Three strictly correlated electrons in a row of two model atoms

On a continuous line, the density ρ is a sum of normalized peaks, with weights 2 for exp(−|x|) and 1 for exp(−2|x − 4|). Pairs at distance d repel with w = 1/d. V is the least mean repulsion of any plan, a joint distribution of the three positions with density ρ.

Bounds on the repulsion are rounded outwards (lower ones down, upper ones up), but the terms of a sum to the nearest. Gaps come from the printed numbers.

Let N(x) be the mean number to the left of x. For falling, convex w, Seidl's plan is optimal (Colombo, De Pascale and Di Marino): draw t uniformly from (0, 1), and put the electrons where N(x) = t, t + 1 and t + 2. It keeps the count in every interval as steady as whole numbers allow. Here the electrons' territories meet at x = 0.00 and 2.90.

To bound its energy, cut t into K equal slices. Since w is convex, a pair's mean repulsion in a slice is at least w at its mean distance (Jensen), and at most the chord of w there, drawn across all distances that the positions' ranges allow (w at the least, if they are unbounded). For K = 5, with the chords from unrounded positions:
t | ranges of the positions | mean positions | repulsion ≥ | ≤
0 to 0.2 | −∞ to −1.61, 0.00 to 0.22, 2.90 to 3.61 | −2.609, 0.107, 3.315 | 0.3682 + 0.1688 + 0.3117 ≥ 0.848 | 1.162
0.2 to 0.4 | −1.61 to −0.92, 0.22 to 0.51, 3.61 to 3.91 | −1.223, 0.360, 3.774 | 0.6317 + 0.2001 + 0.2929 ≥ 1.124 | 1.192
0.4 to 0.6 | −0.92 to −0.51, 0.51 to 0.91, 3.91 to 4.13 | −0.700, 0.698, 4.020 | 0.7153 + 0.2119 + 0.3010 ≥ 1.228 | 1.294
0.6 to 0.8 | −0.51 to −0.22, 0.91 to 1.59, 4.13 to 4.49 | −0.360, 1.215, 4.289 | 0.6349 + 0.2151 + 0.3253 ≥ 1.175 | 1.247
0.8 to 1 | −0.22 to 0.00, 1.59 to 2.90, 4.49 to ∞ | −0.108, 2.206, 5.015 | 0.4322 + 0.1952 + 0.3560 ≥ 0.983 | 1.336

Averaging over the slices, with the last upper bound standing for V in gap/V:
K | V ≥ | V ≤ | gap/V | time
1 | 1.03 | no bound | – | <0.01 s
2 | 1.03 | 2.09 | 98% | <0.01 s
5 | 1.0716 | 1.2462 | 16% | 0.01 s
20 | 1.0815 | 1.0981 | 1.5% | 0.05 s
100 | 1.08291 | 1.08443 | 0.14% | 0.2 s
500 | 1.083061 | 1.083243 | 0.017% | 1 s

The dual certificate is the Kantorovich potential u, whose slope at x is the leftward force from the other electrons when one is at x. With u(−∞) = 0, uncertified and from unrounded positions:
x | ρ | N(x) | the others | u′ | u
−4 | 0.018 | 0.018 | 0.0, 3.0 | 0.08 | 0.39
−3 | 0.050 | 0.050 | 0.1, 3.2 | 0.13 | 0.50
−2 | 0.14 | 0.135 | 0.1, 3.5 | 0.25 | 0.68
−1 | 0.37 | 0.368 | 0.5, 3.9 | 0.51 | 1.05
0 | 1.0 | 1.000 | −8.7, 2.9 | 0.11 | 1.51
1 | 0.37 | 1.633 | −0.5, 4.2 | −0.37 | 1.19
2 | 0.15 | 1.874 | −0.1, 4.7 | −0.08 | 0.98
3 | 0.19 | 2.018 | −4.0, 0.0 | −0.13 | 0.94
4 | 1.0 | 2.482 | −0.7, 0.7 | −0.13 | 0.81
5 | 0.14 | 2.926 | −0.1, 2.4 | −0.18 | 0.65
6 | 0.021 | 2.988 | 0.0, 2.8 | −0.13 | 0.49

Moving the peaks, with their shapes fixed (K = 200):
centres | V ≥ | V ≤
0, 2 | 1.58099 | 1.58176
0, 3 | 1.26301 | 1.26371
0, 6 | 0.90071 | 0.90119
0, 8 | 0.81174 | 0.81220